Barta's rule for spinless fermions on a graph of six sites and eight bonds

The bonds ⟨ij⟩ are 1–2, 2–3, 2–4, 2–5, 2–6, 4–5, 4–6, 5–6. N fermions have H = Σ [V nᵢnⱼ − t(cᵢ†cⱼ + cⱼ†cᵢ)]. Does Barta's rule, that E₀ ≥ min Hψ/ψ for positive ψ, apply to the lowest level E₀ of the sector named? Enclose that level.
  (a) N = 3; t = −1; V = 2; even under the site swap (1 3)(4 5) and odd under the site swap (1 3)
  (b) N = 3; t = 1 on 4–5, 4–6, 5–6 and −1 elsewhere; V = 1 on 4–5, 4–6, 5–6 and −1 elsewhere; odd under the site swap (1 3)(4 5) and odd under the site swap (1 3)
  (c) N = 3; t = −1; V = 4; even under the site swap (1 3)(4 5) and odd under the site swap (1 3)

Bounds are rounded outwards (lower ones down, upper ones up). Percentages come from the rounded numbers as printed.

(a) Label each site by its occupation, and order the creation operators by site. A symmetry relabels them, and reordering gives a sign. The amplitudes (with their weights) are ψ₁ on 110100 (4), ψ₂ on 101100 (2), ψ₃ on 100110 (2), ψ₄ on 100101 (4). Configurations unrelated to these vanish in this sector. The weight w counts the configurations that share an amplitude, up to a sign. H is symmetric for the squared norm Σ wψ², and ⟨H⟩ = Σ wψ(Hψ)/Σ wψ². Now
  (Hψ)₁ = 3ψ₁ + ψ₂ − ψ₃ − ψ₄
  (Hψ)₂ = 2ψ₁ − ψ₂
  (Hψ)₃ = −2ψ₁ + 2ψ₃ + 2ψ₄
  (Hψ)₄ = −ψ₁ + ψ₃ + ψ₄
The rule needs every off-diagonal element of H to be negative or zero. Around ψ₃ → ψ₁ → ψ₄ → ψ₃ the elements are −2, −1, 1. An odd number are positive, and changing the signs of amplitudes keeps the elements' product. So they cannot all be made negative, and the rule does not apply.

For an upper bound, ψ = (−3, 11, −1, −1) has Hψ = (4, −17, 2, 1) and ⟨H⟩ = (−48 − 374 − 4 − 4)/(36 + 242 + 2 + 4) = −215/142 ≤ −1.5140. Yet (2, 1, 3, 1) goes to (3, 3, 4, 2), from which the rule would give the false E₀ ≥ 4/3.

Making every off-diagonal element negative can only lower E₀, as replacing ψ by |ψ| shows, and then the rule holds. That matrix maps (4, 11, 4, 3) to (−6, −19, −6, −5), so E₀ ≥ −19/11 ≥ −1.7273. Completing squares keeps the signs:
  ⟨ψ|H + 8/5|ψ⟩ = (2/15)(10ψ₁ + 3ψ₂)² + (4/45)(−5ψ₁ + 9ψ₃ + 5ψ₄)² + (2/45)(8ψ₁ − 5ψ₄)² + (106/15)ψ₄² ≥ 0,
so E₀ ≥ −8/5.

Hence −1.6 ≤ E₀ ≤ −1.5140, a gap of 5.7% of the trial energy's depth below the best unsymmetrized configuration (at 0). Numerically (uncertified) E₀ ≈ −1.5188, so the lower bound has 94% of the slack.

(b) The amplitudes (with their weights) are ψ₁ on 111000 (1), ψ₂ on 110100 (4), ψ₃ on 110001 (2), ψ₄ on 101100 (2), ψ₅ on 101001 (1), ψ₆ on 100101 (4). Now
  (Hψ)₁ = −2ψ₁ − 2ψ₄ − ψ₅
  (Hψ)₂ = −3ψ₂ − ψ₃ + ψ₄ − ψ₆
  (Hψ)₃ = −2ψ₂ − 2ψ₃ + ψ₅ + 2ψ₆
  (Hψ)₄ = −ψ₁ + 2ψ₂ − ψ₄ − ψ₅
  (Hψ)₅ = −ψ₁ + 2ψ₃ − 2ψ₄
  (Hψ)₆ = −ψ₂ + ψ₃
Around ψ₃ → ψ₂ → ψ₆ → ψ₃ the elements are −2, −1, 1, so again the rule does not apply.

For an upper bound, ψ = (1, −1, −1, 1, 1, 0) has Hψ = (−5, 5, 5, −5, −5, 0) and ⟨H⟩ = (−5 − 20 − 10 − 10 − 5)/(1 + 4 + 2 + 2 + 1) = −5. Yet (2, 2, 1, 1, 1, 1) goes to (−7, −7, −3, 0, −2, −1), from which the rule would give the false E₀ ≥ −7/2.

With its off-diagonal elements made negative, H maps (8, 10, 11, 9, 9, 4) to (−43, −54, −59, −46, −48, −21), so E₀ ≥ −27/5 = −5.4. Better,
  ⟨ψ|H + 5|ψ⟩ = (1/3)(3ψ₁ − 2ψ₄ − ψ₅)² + (4/15)(3ψ₂ + 5ψ₄ − 2ψ₅)² + (4/5)(−ψ₂ + ψ₃ + 5ψ₆)² + (8/15)(3ψ₂ − 2ψ₃ + ψ₅)² + (46/15)(ψ₃ + ψ₅)² ≥ 0,
so E₀ ≥ −5. The bounds meet, so E₀ = −5.

(c) The amplitudes (with their weights) are ψ₁ on 110100 (4), ψ₂ on 101100 (2), ψ₃ on 100110 (2), ψ₄ on 100101 (4). Now
  (Hψ)₁ = 7ψ₁ + ψ₂ − ψ₃ − ψ₄
  (Hψ)₂ = 2ψ₁ − ψ₂
  (Hψ)₃ = −2ψ₁ + 4ψ₃ + 2ψ₄
  (Hψ)₄ = −ψ₁ + ψ₃ + 3ψ₄
Around ψ₃ → ψ₁ → ψ₄ → ψ₃ the elements are −2, −1, 1, so again the rule does not apply.

For an upper bound, ψ = (−1, 8, 0, 0) has Hψ = (1, −10, 2, 1) and ⟨H⟩ = (−4 − 160)/(4 + 128) = −41/33 ≤ −1.2424. Yet (2, 1, 2, 1) goes to (12, 3, 6, 3), from which the rule would give the false E₀ ≥ 3.

With its off-diagonal elements made negative, H maps (1, 6, 1, 1) to (−1, −8, 0, 1), so E₀ ≥ −4/3 ≥ −1.3334. Better,
  ⟨ψ|H + 13/10|ψ⟩ = (1/15)(20ψ₁ + 3ψ₂)² + (2/215)(−10ψ₁ + 10ψ₃ + 43ψ₄)² + (11/4515)(−20ψ₁ + 63ψ₃)² + (162/35)ψ₁² ≥ 0,
so E₀ ≥ −13/10.

Hence −1.3 ≤ E₀ ≤ −1.2424, a gap of 4.6% of the trial energy's depth below the best unsymmetrized configuration (at 0). Numerically E₀ ≈ −1.2571, so the lower bound has 74% of the slack.